Partition function of an Ising antiferromagnet on a random cubic graph

Spins σ = ±1 on sites a to l have H = −ΣJσσ′ over 18 bonds.
J = −1: ai, ak, al, bf, bj, bk, ce, ch, cl, de, df, dg, eg, fh, gi, hl, ij, jk
Bound ln Z at kT = 1.

Bounds are rounded outwards (lower ones down, upper ones up), and the gaps between them come from the printed numbers.

As a trial state, keep only the tree ai, al, bf, ce, cl, df, dg, fh, gi, ij, jk. Correlations multiply along it, with t = tanh(1) = 0.7616, so the other bonds' J⟨σσ⟩ are: ak via ij, t³; bj via fdgi, t⁵; bk via fdgij, −t⁶; ch via laigdf, t⁷; de via gialc, −t⁶; eg via clai, t⁵; hl via fdgia, −t⁶. Gibbs–Bogoliubov adds (t³ + 2t⁵ − 3t⁶ + t⁷)/T to 12 ln 2 + 11 ln cosh(1), so ln Z ≥ 13.606. Retuning the tree's correlations gives 13.917, with dg moving most, to −0.30.

If a random tree contains each bond with probability ρ, then H is the mean of tree models with couplings J/ρ, and convexity bounds ln Z from above. With the two trees
ak, al, bj, cl, df, dg, eg, gi, hl, ij, jk
ai, bf, bk, ce, ch, de, fh, gi, hl, ij, jk
equally likely, ln Z ≤ 12 ln 2 + 7 ln cosh(2) + 4 ln cosh(1) ≤ 19.328. Over all 6,320 spanning trees, ρ is the effective resistance: it runs from 85/158 on jk to 7/10 on bf. That gives 19.122.

Any n sites can hold Σρ ≤ n − 1, and within that limit the best ρ evens out |J|/ρ. The densest part is the whole graph, with Σ|J| = 18 for eleven tree bonds. So ln Z ≤ 12 ln 2 + 11 ln cosh(18/11) ≤ 19.103, whatever the signs.

Splitting Z by the relative signs of some spins merges them into one, which feels the sum of their fields. Each line bounds one branch's ln Z with its own best ρ, after any constant ΣJσσ′/T among the merged spins.
b = j: field −f − i − 2k; −1 + 11 ln 2 + ln cosh(2) + 9 ln cosh(5/3) ≤ 17.027
b = −j: field −f + i; 1 + 11 ln 2 + 9 ln cosh(14/9) + ln cosh(1) ≤ 17.213
b = j = a: field −f − 2i − 3k − l; −1 + 10 ln 2 + ln cosh(3) + ln cosh(2) + 7 ln cosh(12/7) ≤ 16.9373
b = j = −a: field −f − k + l; −1 + 10 ln 2 + 7 ln cosh(11/7) + 2 ln cosh(1) ≤ 13.2428
b = −j = a: field −f − k − l; 1 + 10 ln 2 + 7 ln cosh(11/7) + 2 ln cosh(1) ≤ 15.2428
b = −j = −a: field −f + 2i + k + l; 1 + 10 ln 2 + ln cosh(2) + 7 ln cosh(12/7) + ln cosh(1) ≤ 17.0617
b = j = a = h: field −c − 2f − 2i − 3k − 2l; −1 + 9 ln 2 + ln cosh(3) + 7 ln cosh(2) ≤ 16.823
b = j = a = −h: field c − 2i − 3k; −1 + 9 ln 2 + ln cosh(3) + ln cosh(2) + 4 ln cosh(3/2) + 2 ln cosh(1) ≤ 13.162
b = j = −a = h: field −c − 2f − k; −1 + 9 ln 2 + ln cosh(2) + 4 ln cosh(3/2) + 3 ln cosh(1) ≤ 11.287
b = j = −a = −h: field c − k + 2l; −1 + 9 ln 2 + 2 ln cosh(2) + 2 ln cosh(3/2) + 4 ln cosh(1) ≤ 11.335
b = −j = a = h: field −c − 2f − k − 2l; 1 + 9 ln 2 + 3 ln cosh(2) + 3 ln cosh(5/3) + 2 ln cosh(1) ≤ 15.107
b = −j = a = −h: field c − k; 1 + 9 ln 2 + 2 ln cosh(3/2) + 6 ln cosh(1) ≤ 11.552
b = −j = −a = h: field −c − 2f + 2i + k; 1 + 9 ln 2 + 2 ln cosh(2) + 4 ln cosh(7/4) + 2 ln cosh(1) ≤ 15.103
b = −j = −a = −h: field c + 2i + k + 2l; 1 + 9 ln 2 + 3 ln cosh(2) + 3 ln cosh(5/3) + 2 ln cosh(1) ≤ 15.107
The table sums Z over these branches and those of further splits, giving each its own retuned tree for the lower bound. The spins are picked greedily for the upper bound, in an untimed search. Gaps are relative to ln Z − 12 ln 2, which by enumeration is 6.174.
spins merged | ln Z ≥ | ln Z ≤ | gap | time
bj | 14.077 | 17.818 | 61% | 0.08 s
bja | 14.174 | 17.788 | 59% | 0.2 s
bjah | 14.314 | 17.279 | 48% | 0.2 s
bjahl | 14.339 | 16.024 | 27% | 0.4 s
bjahlk | 14.338 | 16.024 | 27% | 0.7 s
bjahlki | 14.356 | 16.075 | 28% | 1 s
bjahlkid | 14.473 | 15.690 | 20% | 2 s

Of three rings of 3 bonds, all are frustrated; of one ring of 4 bonds, none is frustrated. Enumeration gives the levels −12 (×4), −10 (×36), −8 (×124), −6 (×290), … and ln Z = 14.492. Bethe's choice ρ = 1 gives 16.126, which the bounds already show to be too high. At other temperatures, without branching, ln Z is bounded as follows.
T | tree ≥ | exact | reweighted ≤
4 | 8.66 | 8.83 | 9.22
2 | 9.71 | 10.19 | 11.65
1/2 | 25.44 | 25.55 | 36.71
1/4 | 49.38 | 49.39 | 72.70